Bounds from concavity in the Hubbard model on the square tube at n = 1

Spin-½ electrons move on an infinite one-dimensional lattice with sites A, B, C and D in each cell. Each cell's bonds, with the far end's cell offset in brackets, are of two types:
  α (legs): A–A(1), B–B(1), C–C(1), D–D(1), with t = 1
  β (rungs): A–B, A–D, B–C, C–D, with t = 2
Each site has four bonds.

  H = −Σ_bonds t T_ij + Σ_sites (U/2) q_i²,

with T_ij = Σ_σ (c†_iσ c_jσ + h.c.) and q_i = n_i − 1. Here U = 12. There is n = 1 electron per site, and e is the ground-state energy per site. Let x = 2 be the hopping on the β bonds. What do energy bounds at other values of x prove about w = ⟨∂H/∂x⟩ per site, in any ground state at x = 2?

Bounds on e and w are rounded outwards (lower ones down, upper ones up). Gaps come from the printed numbers.

Here w = −⟨T_ij on β bonds⟩, averaged over equivalent terms. The ground state at x = 2 is a trial state at any other x, so e(x) ≤ e(2) + (x − 2)w. A lower bound at a larger x therefore limits w from below, and one at a smaller x from above.

Lower bounds come from Anderson's argument. In a symmetry-averaged state equivalent terms have equal means, so one cell of H has the same mean as any cluster operator h with the same total coefficient for each type of term. That mean is at least the lowest level of h over all particle numbers. All sites are equivalent. The coefficients are optimized on the sites A0 B0 C0 B1, and then on A0 B0 A1 B1 C1 D1 A2 B2, there with T_ij and S_i·S_j allowed on further pairs (S_i the spin at i), in 4 s a point. Sites are named by position, so B1 is site B of cell 1. Upper bounds are from matrix-product states of bond dimension up to 56. The gap between the two is given relative to the energy that the upper bound gains over uncorrelated sites, filled at random so as to minimize just the on-site terms. These have energy 0.

At x = 2, with sites numbered from 1 as listed, the coefficients on four sites round to
  h = −4 T_24 − 8(T_12 + T_23)/2 + 1.75(q_1² + q_3²)/2 + 21.37 q_2² + 0.88 q_4².
With 0, 1, 2, … electrons the lowest levels are about 24.00, 0.51, −5.01, −5.65, −6.246, −5.65, −5.01, 0.51, 24.00. The proved minimum gives e ≥ −6.2463/4 ≥ −1.562.

At x = 4, the coefficients on four sites round to
  h = −4 T_24 − 16(T_12 + T_23)/2 + 1.65(q_1² + q_3²)/2 + 22.41 q_2² − 0.06 q_4².
The levels are about 24.00, −3.74, −14.33, −14.807, −14.807, −14.807, −14.33, −3.74, 24.00. The proved minimum gives e ≥ −14.8074/4 ≥ −3.702.

The table's other lower bounds, including all those on 8 sites, come from separate certificates that are not shown. Unless stated otherwise, what follows uses the better lower bound in each row.
x | lower bound, 4 sites | lower bound, 8 sites | upper bound | gap
0 | −0.606 | −0.277 | – | –
0.5 | −0.647 | −0.314 | – | –
1 | −0.813 | −0.472 | −0.359 | 31%
1.5 | −1.141 | −0.737 | – | –
2 | −1.562 | −1.071 | −0.904 | 18%
3 | −2.553 | −1.856 | – | –
4 | −3.702 | −2.725 | −2.511 | 8.5%
6 | −6.220 | −4.578 | – | –
8 | −8.875 | −6.499 | – | –

The chords from x = 2 are:
  to 0: w ≤ (−0.904 + 0.277)/2 ≤ −0.313
  to 0.5: w ≤ (−0.904 + 0.314)/1.5 ≤ −0.393
  to 1: w ≤ (−0.904 + 0.472) ≤ −0.432
  to 1.5: w ≤ (−0.904 + 0.737)/0.5 ≤ −0.334
  to 3: w ≥ (−1.856 + 0.904) ≥ −0.952
  to 4: w ≥ (−2.725 + 0.904)/2 ≥ −0.911
  to 6: w ≥ (−4.578 + 0.904)/4 ≥ −0.919
  to 8: w ≥ (−6.499 + 0.904)/6 ≥ −0.933
So −0.911 ≤ w ≤ −0.432, from x = 4 and 1. The trial state has −0.681 (uncertified). With four sites the range is −1.329 to −0.171. The short chord to 3 is not the best, and over so small a step the gap 0.167 amounts to 0.17 in w.

At x = 1 the best chords go to 2 and 0.5: w ≥ (−1.071 + 0.359) ≥ −0.712 and w ≤ (−0.359 + 0.314)/0.5 ≤ −0.090, against −0.360 in the trial state.
At x = 4 the best chords go to 8 and 2: w ≥ (−6.499 + 2.511)/4 ≥ −0.997 and w ≤ (−2.511 + 1.071)/2 ≤ −0.720, against −0.879 in the trial state.
Thus w falls by at least 0.008 from x = 1 to 4. Concavity also fills in the table: e(2.5) is at least the average of −1.071 and −1.856, so at least −1.464, and at most −0.904 + 0.5 × (−0.432) ≤ −1.120.